H₇⁶⁺ as a centred hexagon: a two-sided bound from Temple's inequality, with the next level bounded by Sturmians

An electron moves around these fixed nuclei, with positions (x, y, z) in bohr:
  1: charge 1 at (0, 0, 0)
  2: charge 1 at (0.8, 0, 0)
  3: charge 1 at (0.4, 0.693, 0)
  4: charge 1 at (−0.4, 0.693, 0)
  5: charge 1 at (−0.8, 0, 0)
  6: charge 1 at (−0.4, −0.693, 0)
  7: charge 1 at (0.4, −0.693, 0)
E is the ground-state energy. In atomic units, without the constant repulsion between the nuclei, H = −∇²/2 + V, where V is the sum over the nuclei of −(charge)/(distance from the nucleus). Write Δ for ∇².
A variational calculation with many Gaussians gives E ≈ −7.039 (computed). It guides the search, but the proof does not rely on it. The task is to bound E from both sides, without a basis set. Proved bounds are rounded outwards at each step, and the window comes from the printed bounds.

Let E₁ be the next level among states that are even in x, y and z, as the lowest one is. On these states (H − E)(H − E₁) ≥ 0, as no level lies between. For a trial state with mean ⟨H⟩ < E₁ and variance σ² = ⟨H²⟩ − ⟨H⟩², that gives
  ⟨H⟩ − σ²/(E₁ − ⟨H⟩) ≤ E ≤ ⟨H⟩ (Temple's inequality).
E₁ may be replaced by a proved lower bound that is still above ⟨H⟩, but not by a variational estimate, which is too high. So first bound E₁ from below.

Let T = (k² − ∇²)/2. By the Birman–Schwinger principle, H has as many levels below −k²/2 as −kT⁻¹V has eigenvalues above k. For one nucleus of charge Z, that operator's eigenvalues are Z/n, and its eigenfunctions are the Sturmians of shell n, which are hydrogen-like orbitals that all have the exponent k. Keep the shells n ≤ N on each nucleus, and raise its other eigenvalues to Z/(N + 1). In the inner product ⟨f|T|g⟩, that gives
  −kT⁻¹V ≤ C + F,
where the number C is the sum of Z/(N + 1) over the nuclei, and F is the sum of Z(1/n − 1/(N + 1)) times the projection on each shell that is kept. F has finite rank, so its eigenvalues are those of a small matrix of the Sturmians' overlaps. These are polynomials times exponentials, such as (1 + kR) exp(−kR) for two 1s Sturmians a distance R apart. If C plus F's second largest eigenvalue on these states is at most k, then E₁ ≥ −k²/2. Each step tries one more shell on each group of nuclei, up to N = 3, and keeps the best if it gains enough. Here are the smallest such k, rounded up, as shells are added, where N is listed for the groups of nuclei {1} and {2, 3, 4, 5, 6, 7}:
  N | size of the matrix | C | k | F's two largest eigenvalues | −k²/2, rounded down
  1, 1 | 3 | 3.500 | 3.91 | 0.854, 0.402 | −7.7
  2, 1 | 4 | 3.333 | 3.82 | 1.000, 0.479 | −7.3
  1, 2 | 8 | 2.500 | 3.1 | 1.718, 0.599 | −4.9 (kept)
  2, 2 | 9 | 2.333 | 2.93 | 1.979, 0.588 | −4.3
  1, 3 | 18 | 2.000 | 2.75 | 2.410, 0.744 | −3.8 (kept)
  2, 3 | 19 | 1.833 | 2.6 | 2.682, 0.759 | −3.4 (kept)
One more step, not shown, raises the bound by less than 5% of its distance from the computed E, so it is not kept. At k = 2.6, the condition was verified in interval arithmetic, which proves E₁ ≥ −3.4.

Terms that are alike share a coefficient, and are written as sums:
  Σ is over all the nuclei
  Σ_B is over nuclei 2, 3, 4, 5, 6 and 7
  Σ_K is over the pairs (1, 2), (1, 3), (1, 4), (1, 5), (1, 6) and (1, 7), 0.80 apart
  Σ_L is over the pairs (2, 3), (2, 7), (3, 4), (4, 5), (5, 6) and (6, 7), 0.80 apart
  Σ_T is over the triples (1, 2, 3), (1, 2, 7), (1, 3, 4), (1, 4, 5), (1, 5, 6) and (1, 6, 7)
Inside a sum, a, b and d are the electron's distances from the first, second and third nucleus. So |∇a| = 1 and Δa = 2/a, and c = ∇a·∇b is the cosine of the angle between the directions to the two nuclei. Also r² = x² + y² + z².

Now take ψ = P, with P a combination of Slater-like functions, so that Hψ = VP − ΔP/2. The variance is the mean square of Hψ/ψ − ⟨H⟩, the deviation of the local energy. The tables of regions show where that is large, but do not steer the search. Each round scans a fixed list of functions, with exponents and constants sized from the variational calculation, skipping any that are nearly combinations of those in use. Of the candidates that do not raise ⟨H⟩ too far, it keeps the one that gives the least σ². The others shown are sampled afterwards, favouring a low σ² or ⟨H⟩ but leaving out near-ties with the one kept. These rounds are only computed, and the last state is then treated rigorously.

Using the computed E, draw an exponent at random near 0.9√(−2E), and round it. Start with equal orbitals on all the nuclei, P = Σ(exp(−3.6a)).
Then ⟨H⟩ ≈ −6.31 and σ² ≈ 31. Temple's correction is about 31/2.9 ≈ 11.

Round 1. The variance comes from these regions:
  region | probability | share of σ² | mean deviation there
  within 0.3 of nucleus 1 | 6% | 9% | 1
  within 0.3 of nucleus 2, 3, 4, 5, 6 or 7 | 25% | 81% | 5
  in between | 67% | 10% | −1.8
  over 1 from every nucleus | 2% | under 0.5% | −1.7
Some of the candidates have these Laplacians:
  f = Σ_K((a − b)² exp(−1.8a − 1.8b)), Δf = Σ_K((4(a − b)/a − 3.6(a − b)²/a − 4(a − b)/b − 3.6(a − b)²/b + 4(1 − c) + 6.48(1 + c)(a − b)²) exp(−1.8a − 1.8b)).
  f = Σ_B(a² exp(−6a)), Δf = Σ_B((6 − 36a + 36a²) exp(−6a)).
  f = Σ_L((a − b) exp(−3.6a) + (b − a) exp(−3.6b)), Δf = Σ_L((2/a − 2/b − 14.4 + 7.2b/a + 12.96a − 12.96b + 7.2c) exp(−3.6a) + (−2/a + 2/b − 14.4 + 7.2a/b − 12.96a + 12.96b + 7.2c) exp(−3.6b)).
  f = exp(−3.6√(1 + r²)), Δf = (12.96r²/(1 + r²) + 3.6r²/((1 + r²)√(1 + r²)) − 10.8/√(1 + r²)) exp(−3.6√(1 + r²)).
  f = Σ_K((a + b) exp(−1.8a − 1.8b)), Δf = Σ_K((2/a − 3.6(a + b)/a + 2/b − 3.6(a + b)/b − 7.2(1 + c) + 6.48(1 + c)(a + b)) exp(−1.8a − 1.8b)).
With the coefficients that minimize σ² for each of the 83 candidates, the results include:
  function | its coefficient | ⟨H⟩ | σ²
  Σ_K((a − b)² exp(−1.8a − 1.8b)) | −0.88 | −6.271 | 25.3
  Σ_B(a² exp(−6a)) | 18 | −6.675 | 4.09
  Σ_L((a − b) exp(−3.6a) + (b − a) exp(−3.6b)) | 0.42 | −6.899 | 6.30
  Σ_T(exp(−1.2a − 1.2b − 1.2d)) | 280 | −6.988 | 0.479
  exp(−3.6√(1 + r²)) | 140 | −7.007 | 0.545
  Σ_K((a + b) exp(−1.8a − 1.8b)) | 5.2 | −7.005 | 0.285
Keep Σ_K((a + b) exp(−1.8a − 1.8b)). Rounded, P = Σ(exp(−3.6a)) + 5 Σ_K((a + b) exp(−1.8a − 1.8b)).
Then ⟨H⟩ ≈ −7.005 and σ² ≈ 0.29. Temple's correction is about 0.29/3.6 ≈ 0.081.

Round 2. The variance comes from these regions:
  region | probability | share of σ² | mean deviation there
  within 0.3 of nucleus 1 | 7% | 4% | −0.26
  within 0.3 of nucleus 2, 3, 4, 5, 6 or 7 | 13% | 32% | −0.4
  in between | 76% | 59% | 0.05
  over 1 from every nucleus | 4% | 5% | 0.6
Some of the candidates have these Laplacians:
  f = Σ_L(exp(−3a − 3b)), Δf = Σ_L((−6/a − 6/b + 18 + 18c) exp(−3a − 3b)).
  f = Σ_B(a exp(−6a)), Δf = Σ_B((2/a − 24 + 36a) exp(−6a)).
  f = Σ_L(exp(−3.6a − 1.8b) + exp(−1.8a − 3.6b)), Δf = Σ_L((−7.2/a − 3.6/b + 3.24(5 + 4c)) exp(−3.6a − 1.8b) + (−3.6/a − 7.2/b + 3.24(5 + 4c)) exp(−1.8a − 3.6b)).
  f = Σ_K(exp(−1.8a − 3.6b)), Δf = Σ_K((−3.6/a − 7.2/b + 3.24(5 + 4c)) exp(−1.8a − 3.6b)).
With the coefficients that minimize σ² for each of the 82 candidates, the results include:
  function | its coefficient | ⟨H⟩ | σ²
  Σ_L(exp(−3a − 3b)) | 3.8 | −7.0112 | 0.228
  Σ_B(a exp(−6a)) | 0.81 | −7.0065 | 0.261
  Σ_L(exp(−3.6a − 1.8b) + exp(−1.8a − 3.6b)) | 1.1 | −7.0088 | 0.252
  Σ_K(exp(−1.8a − 3.6b)) | 37 | −7.0277 | 0.111
  Σ_T(exp(−1.2a − 1.2b − 1.2d)) | 8.7 | −7.0381 | 0.0141
Keep Σ_T(exp(−1.2a − 1.2b − 1.2d)). Rounded, P = Σ(exp(−3.6a)) + 5.7 Σ_K((a + b) exp(−1.8a − 1.8b)) + 9 Σ_T(exp(−1.2a − 1.2b − 1.2d)).
Then ⟨H⟩ ≈ −7.0381 and σ² ≈ 0.014. Temple's correction is about 0.014/3.6 ≈ 0.0039.
One more round finds a smaller σ², but it is below the search's preset floor on σ², so that state is not kept, and the search stops.

For the last state kept, integration with interval arithmetic on boxes, with separate bounds at the nuclei and far away, gives −7.03843 ≤ ⟨H⟩ ≤ −7.03779 and σ² ≤ 0.0144. Temple's correction is at most 0.0144/3.63 ≤ 0.00397, which proves −7.04240 ≤ E ≤ −7.03779, a window of 0.0046.